Charge transfer with five strictly correlated electrons on 11 sites of a square lattice

A finite lattice model has five electrons, at most one per site. The sites are A (0,0), B (1,0), C (2,0), D (0,1), E (1,1), F (2,1), G (3,1), H (1,2), J (2,2), K (1,3), L (2,3):

  A B C
  D E F G
    H J
    K L

The Coulomb pair energy 120/r is rounded to w = 120, 85, 60, 54, 42, 40, 38, 33 at squared distances r² = 1, 2, 4, 5, 8, 9, 10, 13. For 0 ≤ x ≤ 0.7 the mean occupations are ρ = A 0.2 + x, B 0.3, C 0.2 + x, D 0.4, E 0.6, F 0.4, G 0.2, H 1 − x, J 0.6, K 0.7 − x, L 0.4. A plan is a mixture of configurations (lists of occupied sites) with these means, and V(x) is the least mean repulsion of any plan.

The pair energies are
    B   C   D   E   F   G   H   J   K   L
A 120  60 120  85  54  38  54  42  38  33
B     120  85 120  85  54  60  54  40  38
C          54  85 120  85  54  60  38  40
D             120  60  40  85  54  54  42
E                 120  60 120  85  60  54
F                     120  85 120  54  60
G                          54  85  42  54
H                             120 120  85
J                                  85 120
K                                     120

Lower bounds. For a potential u on the sites, let c be the least of repulsion minus summed u over the 462 configurations. Averaging over a plan gives V(x) ≥ c + Σ u_i ρ_i(x), a line of slope u_A + u_C − u_H − u_K. Each u below is optimal at the stated x, and a configuration that attains c is in brackets.
1. At x = 0, u = (0, 42, 18, 65, 168, 131, 22, 211, 160, 122, 88) has c = 671 − 523 = 148 (AEGHK) and Σuρ = 627.4 − 315x, so V ≥ 775.4 − 315x.
2. At x = 0.7, u = (125, 174, 143, 127, 195, 168, 47, 127, 121, 0, 26) has c = 744 − 690 = 54 (ABCHJ) and Σuρ = 560.2 + 141x, so V ≥ 614.2 + 141x.
3. Lines 1 and 2 cross at x ≈ 0.35, where u = (4, 69, 69, 44, 161, 158, 47, 127, 143, 0, 26) has c = 685 − 424 = 261 (ACEGJ) and Σuρ = 445.3 − 54x, so V ≥ 706.3 − 54x.
4. Lines 1 and 3 cross at x ≈ 0.26, where u = (0, 38, 38, 53, 156, 133, 20, 189, 162, 66, 56) has c = 638 − 422 = 216 (ACEJK) and Σuρ = 545.8 − 217x, so V ≥ 761.8 − 217x.
5. Lines 2 and 3 cross at x ≈ 0.47, where u = (85, 92, 92, 125, 187, 162, 47, 127, 121, 0, 26) has c = 643 − 490 = 153 (ACDFL) and Σuρ = 509.4 + 50x, so V ≥ 662.4 + 50x.
6. Lines 1 and 4 cross at x ≈ 0.14, where u = (0, 38, 18, 65, 168, 131, 18, 207, 156, 84, 50) has c = 750 − 556 = 194 (AEFHL) and Σuρ = 577.2 − 273x, so V ≥ 771.2 − 273x.
7. Lines 3 and 4 cross at x ≈ 0.34, where u = (0, 65, 65, 41, 158, 154, 43, 189, 175, 62, 58) has c = 765 − 587 = 178 (ACEHJ) and Σuρ = 574.5 − 186x, so V ≥ 752.5 − 186x.
8. Lines 3 and 5 cross at x ≈ 0.42, where u = (62, 69, 69, 102, 164, 150, 47, 127, 132, 0, 26) has c = 703 − 492 = 211 (ACDHJ) and Σuρ = 472.1 + 4x, so V ≥ 683.1 + 4x.
9. Lines 2 and 5 cross at x ≈ 0.53, where u = (116, 165, 134, 127, 195, 168, 47, 127, 121, 0, 26) has c = 674 − 602 = 72 (ABFHL) and Σuρ = 553.9 + 123x, so V ≥ 625.9 + 123x.
10. Lines 4 and 6 cross at x ≈ 0.17, where u = (0, 38, 18, 53, 156, 113, 0, 189, 138, 66, 32) has c = 638 − 378 = 260 (ACEJK) and Σuρ = 505.8 − 237x, so V ≥ 765.8 − 237x.

Upper bounds. At both ends, and wherever the highest line changes, a plan attains it:
x = 0: 0.3 BDFHL + 0.2 AEHJK + 0.2 CEHJK + 0.2 EGHJK + 0.1 DFHKL costs 0.3·685 + 0.2·809 + 0.2·827 + 0.2·831 + 0.1·765 = 775.4.
Lines 1 and 6, x = 4.2/42 = 0.1: 0.3 BDFHL + 0.3 CEHJK + 0.1 AEGHL + 0.1 AEHJK + 0.1 AFHJK + 0.1 DEGJK costs 0.3·685 + 0.3·827 + 0.1·637 + 0.1·809 + 0.1·772 + 0.1·685 = 743.9.
Lines 6 and 10, x = 5.4/36 = 0.15: 0.3 BDFHL + 0.25 CEHJK + 0.15 AEGJK + 0.1 AEFHL + 0.1 CDHJK + 0.05 AEGHJ + 0.05 AEHJK costs 0.3·685 + 0.25·827 + 0.15·620 + 0.1·750 + 0.1·724 + 0.05·743 + 0.05·809 = 730.25.
Lines 10 and 4, x = 4/20 = 0.2: 0.3 BDFHL + 0.2 CEHJK + 0.1 ACEJK + 0.1 AEFHL + 0.1 AEGHJ + 0.1 AEGJK + 0.1 CDHJK costs 0.3·685 + 0.2·827 + 0.1·638 + 0.1·750 + 0.1·743 + 0.1·620 + 0.1·724 = 718.4.
Lines 4 and 7, x = 9.3/31 = 0.3: 0.3 ACEJK + 0.3 BDFHL + 0.2 AEGHJ + 0.1 CDFHL + 0.1 CEHJK costs 0.3·638 + 0.3·685 + 0.2·743 + 0.1·685 + 0.1·827 = 696.7.
Lines 7 and 3, x = 46.2/132 = 0.35: 0.35 ACEJK + 0.3 BDFHL + 0.15 AEGHJ + 0.1 CDFHL + 0.05 ACEHJ + 0.05 CEGHJ costs 0.35·638 + 0.3·685 + 0.15·743 + 0.1·685 + 0.05·765 + 0.05·808 = 687.4.
Lines 3 and 8, x = 23.2/58 = 0.4: 0.3 ACEJK + 0.3 BDFHL + 0.1 ACEGJ + 0.1 ACEHJ + 0.1 AEGHJ + 0.1 CDFHL costs 0.3·638 + 0.3·685 + 0.1·685 + 0.1·765 + 0.1·743 + 0.1·685 = 684.7.
Lines 8 and 5, x = 20.7/46 = 0.45: 0.3 BDFHL + 0.25 ACEJK + 0.2 ACEGJ + 0.15 ACEHJ + 0.05 ADFHL + 0.05 CDFHL costs 0.3·685 + 0.25·638 + 0.2·685 + 0.15·765 + 0.05·678 + 0.05·685 = 684.9.
Lines 5 and 9, x = 36.5/73 = 0.5: 0.3 BDFHL + 0.2 ACEGJ + 0.2 ACEHJ + 0.2 ACEJK + 0.1 ACDFL costs 0.3·685 + 0.2·685 + 0.2·765 + 0.2·638 + 0.1·643 = 687.4.
Lines 9 and 2, x = 11.7/18 = 0.65: 0.2 ACEGJ + 0.15 ABFHL + 0.15 ACDEJ + 0.15 ACEFL + 0.15 BCDHJ + 0.1 ACDFL + 0.05 ACEHJ + 0.05 ACEJK costs 0.2·685 + 0.15·674 + 0.15·765 + 0.15·711 + 0.15·746 + 0.1·643 + 0.05·765 + 0.05·638 = 705.85.
x = 0.7: 0.2 ACDEJ + 0.2 ACEFL + 0.2 ACEGJ + 0.1 ABCHJ + 0.1 ABFHL + 0.1 ACDFL + 0.1 BCDHJ costs 0.2·765 + 0.2·711 + 0.2·685 + 0.1·744 + 0.1·674 + 0.1·643 + 0.1·746 = 712.9.
Mixing neighbouring plans attains it in between, so V is exact throughout. Its greatest sag below its end-to-end chord is 56.75, and relative to that the largest gap was 41% with 2 lines, 22% with 3, 9.2% with 4, 3.8% with 5 to 8 and 1.1% with 9.

At a kink two potentials are optimal, so their difference stops a combination of counts n from fluctuating:
x | slope | in every optimal plan
0.1 | −315 → −273 | 19n(KL) + 2n(BGHJ) = 23
0.15 | −273 → −237 | 3n(ABC) + n(DE) = 4
0.2 | −237 → −217 | 6n(JL) + 5n(CFG) = 11
0.3 | −217 → −186 | 27n(BC) + 23n(G) + 21n(F) + 13n(J) + 2n(EL) − 4n(K) − 12n(D) = 38, and also n(BCG) = 1
0.35 | −186 → −54 | 66n(HK) + 36n(JL) + n(DE) = 103, and also n(HK) = 1
0.4 | −54 → 4 | 58n(AD) + 3n(E) − 8n(F) − 11n(J) = 50, and also n(AD) = 1
0.45 | 4 → 50 | 34n(J) + 23n(GHKL) + 11n(F) = 57, and also n(GHJKL) = 2
0.5 | 50 → 123 | 73n(B) + 42n(C) + 31n(A) + 8n(E) + 6n(F) + 2n(D) = 81, and also n(AB) = 1
0.65 | 123 → 141 | n(ABC) = 2
For any bias b between −186 and −54, V(x) − bx is least at x = 0.35.